How low can the lattice energy of rigid-ion GdGaO₃ be, over all crystal structures?

Ions are modelled as classical hard spheres with central point charges: Gd³⁺ of radius 1 Å, Ga³⁺ of radius 0.6 Å and O²⁻ of radius 1.4 Å. Two ions that don't overlap have the energy Z_i Z_j/r, with r in Å, so the unit is e²/(4πε₀ Å), about 14.4 eV. The radii only define a model, which needn't reproduce a real compound. Bound E₀, the infimum of the Ewald energy per formula unit over all periodic arrangements with the composition GdGaO₃, at any density and with any cell.

Bounds are rounded outwards (lower ones down, upper ones up), and the separate crystals' energies up. Gaps come from the printed bounds, as does the final percentage saved, which is rounded up.

Onsager spreads each charge over its ion's surface. By Newton's theorem no pair energy changes, and the total with the self-energies Z²/(2R) is a nonnegative field energy. So E₀ ≥ −(9/1 + 9/0.6 + 12/1.4)/2 ≈ −(9 + 15 + 8.5714)/2 ≥ −16.29. Shells of like sign may overlap, since that only lowers their repulsion. So the cations' shells can grow by δ if the anions' shrink by δ. The best δ solves 9/(1 + δ)² + 9/(0.6 + δ)² = 12/(1.4 − δ)², and δ = 0.43 gives E₀ ≥ −(9/1.43 + 9/1.03 + 12/0.97)/2 ≈ −(6.2937 + 8.7379 + 12.3711)/2 ≥ −13.71.

The contact distances are Gd–Gd 2, Gd–Ga 1.6, Gd–O 2.4, Ga–Ga 1.2, Ga–O 2, O–O 2.8, and the radius ratios are 0.71 and 0.43. Each structure type (or its antitype) below has its free parameters tuned within a range and is shrunk until ions touch. Only the nearest shells are listed.
type | O around Gd | O around Ga | touching, to 0.5% | volume (Å³) | E, at most
tilted perovskite (c/a = 2.44) | 3 at 2.40, 6 at 2.80 | 6 at 2.00, 12 at 4.16–4.17 | Gd–O, Ga–O, O–O | 60.6 | −11.385
ilmenite (c/a = 3.25) | 6 at 2.40, 3 at 3.54 | 3 at 2.01, 3 at 2.11 | Gd–O, Ga–O, O–O | 66.5 | −11.158
cubic perovskite | 12 at 2.83, 24 at 4.90 | 6 at 2.00, 24 at 4.47 | Ga–O | 64.0 | −11.138
BaNiO₃ (c/a = 0.84) | 6 at 2.81, 6 at 2.87 | 6 at 2.00, 6 at 3.90 | Ga–O, O–O | 64.7 | −10.791
The first is R-3c (hexagonal axes) with a = 5.560 and c/a = 2.442, Gd at (0, 0, 1/4), Ga at (0, 0, 0), O at (0.432, 0, 1/4). Separate crystals, (1/2) Gd₂O₃ (corundum type, −10.4278 each) + (1/2) Ga₂O₃ (corundum type, −12.2603 each), give −11.344.
The tilted perovskite type lies 2.325 above the better smearing bound. No shells overlap in it, so all of that is field energy.

More generally, replace each pair energy by a smooth h_ij(r) that is no larger beyond contact. If the matrix of Fourier transforms ĥ_ij(k) is positive semidefinite, the sum of h over all pairs and self-pairs is a sum of squares over k, so E₀ ≥ −[h_GdGd(0) + h_GaGa(0) + 3h_OO(0)]/2. A semidefinite program takes h_ij as a Gaussian-smoothed pair energy plus a polynomial in r² times a Gaussian, and interval arithmetic verifies it. Its dual is the relaxed optimum, a set of neighbour shells (uncertified, and counted only above 0.02 neighbours) that no crystal need have. Gaps are relative to the best lattice energy found.
method | O touching Gd | O touching Ga | h_GdGd(0), h_GaGa(0), h_OO(0) | lower bound | gap | seconds (per Gaussian width)
ionic radii | – | – | 9.000, 15.000, 2.857 | −16.29 | 43% | –
shifted radii | – | – | 6.294, 8.738, 4.124 | −13.71 | 20% | –
degree 3 | 8.47 | 8.58 | 5.3380, 6.8733, 4.1564 | −12.341 | 8.4% | 1.7
degree 7 | 6.86 | 8.12 | 5.044, 6.580, 4.137 | −12.018 | 5.6% | 2.4
degree 15 | 6.92 | 7.88 | 5.069, 6.589, 4.101 | −11.981 | 5.2% | 4.2
degree 23 | 6.92 | 7.88 | 5.066, 6.585, 4.103 | −11.980 | 5.2% | 6.4
So −11.980 ≤ E₀ ≤ −11.385.

nearest shells | relaxed optimum | tilted perovskite type
Gd around Gd | 4.95 at 3.79, 20 at 6.97 | 6 at 3.93, 12 at 5.55–5.56
Ga around Gd | 6.41 at 3.37, 16.7 at 5.42 | 8 at 3.39–3.40, 24 at 6.51–6.52
O around Gd | 6.92 at 2.40, 7.58 at 3.94 | 3 at 2.40, 6 at 2.80
Ga around Ga | 7.81 at 2.96, 1.6 at 3.87 | 6 at 3.93, 12 at 5.55–5.56
O around Ga | 7.88 at 2.00, 10.8 at 3.49 | 6 at 2.00, 12 at 4.16–4.17
O around O | 11.6 at 2.80, 12.3 at 4.27 | 4 at 2.80, 4 at 2.86
Without the hard cores between like charges, the bound falls to −12.248, and the optimum has O–O pairs at 2.54.

So forming GdGaO₃ from the separate crystals above can save at most 5.7% of their lattice energy.